Quantum bond vibrations in an acyclic C₁₄H₁₆²⁻ skeleton

In a Su–Schrieffer–Heeger model without Coulomb terms, 16 π electrons in all, each of spin ½, move on 14 carbon atoms, bonded along 1–2–3–4–5–6–7–8–9–10–11, 3–14, 6–12–13. The one-electron matrix h has −t on each of the 13 bonds, and each t is the coordinate of its own untruncated oscillator, with the potential (t − 1)²/κ and the quantum ω. In units of an unstrained bond's hopping, κ = 0.5 and ω = 0.1. Enclose the ground energy E, counted from the free oscillators' zero-point energy.

Bounds are rounded outwards (lower ones down, upper ones up), and both terms of a bond's energy are rounded so as to lower it. The tables' gaps come from the printed numbers.

At t = 1, det(x + h) = (x − 1)²(x + 1)²(x² − x − 1)(x² + x − 1)(x³ − 4x − 1)(x³ − 4x + 1). The occupied Hückel levels are −2.115, −1.861, −1.618, −1.000, −1.000, −0.618, −0.254, 0.254, which give −16.424. A Lewis structure that doubles 1–2, 3–14, 4–5, 6–7, 8–9, 10–11, at t = 1.5, gives E ≤ −6·2.5 = −15.

At any geometry the electrons' energy is at least −tr|X| + 2μ, with X = h − μ, and tr|X| ≤ tr(A + XA⁻¹X)/2 for every matrix A > 0. That is quadratic in the t's, so H lies above a set of softened harmonic oscillators. For μ = 0 and a diagonal A, each atom adds −A/2. A bond gains −ct², with c the mean of 1/A on its two atoms, and its ground energy is −c/(1 − κc) + (ω/2)(√(1 − κc) − 1).
A = 1.9, as in McClelland's bound, gives E ≥ −14·0.95 − 13(0.7143 + 0.0071) = −22.6782. Better, take A = 1.4 on the four atoms with one bond, 1.9 on the eight atoms with two bonds and 2.3 on the two atoms with three bonds:
three bonds of type 1–2: c = 165/266, 1 − κc = 367/532, energy −0.8992 − 0.0085
one bond of type 1–3: c = 185/322, 1 − κc = 459/644, energy −0.8062 − 0.0078
four bonds of type 2–2: c = 10/19, 1 − κc = 14/19, energy −0.7143 − 0.0071
five bonds of type 2–3: c = 210/437, 1 − κc = 332/437, energy −0.6326 − 0.0065
So E ≥ −(4·1.4 + 8·1.9 + 2·2.3)/2 − 3·0.9077 − 1·0.814 − 4·0.7214 − 5·0.6391 = −22.3182.

From above, relaxing the bonds to t = 1 + κp, with p the bond order, moves the levels to −2.72, −2.41, −2.12, −1.42, −1.39, −0.92, −0.33, 0.33, at an elastic cost of 2.775. From the unrounded levels, that determinant gives E ≤ −19.176, and mixing in states with one phonon and one electron–hole pair gives E ≤ −19.212 (30 ms). The unrounded levels' HOMO–LUMO gap goes from 0.364 to 0.591. The tables give upper minus lower bound relative to the upper bound's gain over Hückel, here 2.788. The choice A = |X|, with μ at the Fermi level, makes the inequality exact at one geometry. At the relaxed one its diagonal is 1.38, 1.78, 2.09, 1.66, 1.71, 2.00, 1.67, 1.76, 1.66, 1.84, 1.29, 1.80, 1.35, 1.22. The first two rows are worked above, and each later bound is a separate certificate with a full matrix A.
A | E ≥ | gap
a number | −22.6782 | 124%
by number of bonds | −22.3182 | 111%
|X| with every t ≈ 1.32 | −19.803 | 21%
|X| at the relaxed geometry | −19.370 | 5.7%
optimized (30 ms) | −19.362 | 5.4%

At the relaxed geometry the comparison potential touches the true one and is convex, so for classical nuclei that geometry is the global minimum (to 10⁻⁶ in energy). The optimized A leaves frequencies of 0.57, 0.61, 0.63, 0.65, 0.66, 0.68, 0.72, 0.76, 0.80, 0.81, 0.84, 0.85, 0.86 times ω. Against the determinant it loses 0.186, 4.0% of that in the potential's minimum and 96.0% in zero-point energy, while the phonon admixture gains 0.036. Uncertified:
bonds | Hückel p | relaxed t | mean t in the lower bound
1–2 | 0.91 | 1.47 | 1.46
2–3 | 0.41 | 1.18 | 1.18
3–4 | 0.52 | 1.25 | 1.24
3–14 | 0.71 | 1.38 | 1.37
4–5 | 0.66 | 1.33 | 1.33
5–6 | 0.59 | 1.30 | 1.29
6–7 | 0.47 | 1.22 | 1.23
6–12 | 0.48 | 1.23 | 1.23
7–8 | 0.71 | 1.37 | 1.36
8–9 | 0.57 | 1.27 | 1.28
9–10 | 0.59 | 1.29 | 1.28
10–11 | 0.76 | 1.39 | 1.39
12–13 | 0.84 | 1.43 | 1.43

one change | range of relaxed t | E ≥, relaxed A | E ≥, optimized A | E ≤ | gap
ω = 0.03 | as above | −19.235 | −19.234 | −19.187 | 1.7%
ω = 0.3 | as above | −19.758 | −19.697 | −19.273 | 15%
ω = 0.5 | as above | −20.145 | −20.004 | −19.322 | 24%
ω = 1 | as above | −21.114 | −20.700 | −19.416 | 43%
κ = 0.1 | 1.04 to 1.09 | −17.015 | −17.015 | −16.979 | 6.5%
κ = 0.2 | 1.08 to 1.18 | −17.605 | −17.603 | −17.536 | 6.0%
κ = 0.3 | 1.11 to 1.28 | −18.194 | −18.190 | −18.094 | 5.7%
κ = 1.2 | 1.35 to 2.15 | unstable | −23.478 | −23.160 | 4.7%
κ = 1.5 | 1.40 to 2.44 | unstable | −25.273 | −24.867 | 4.8%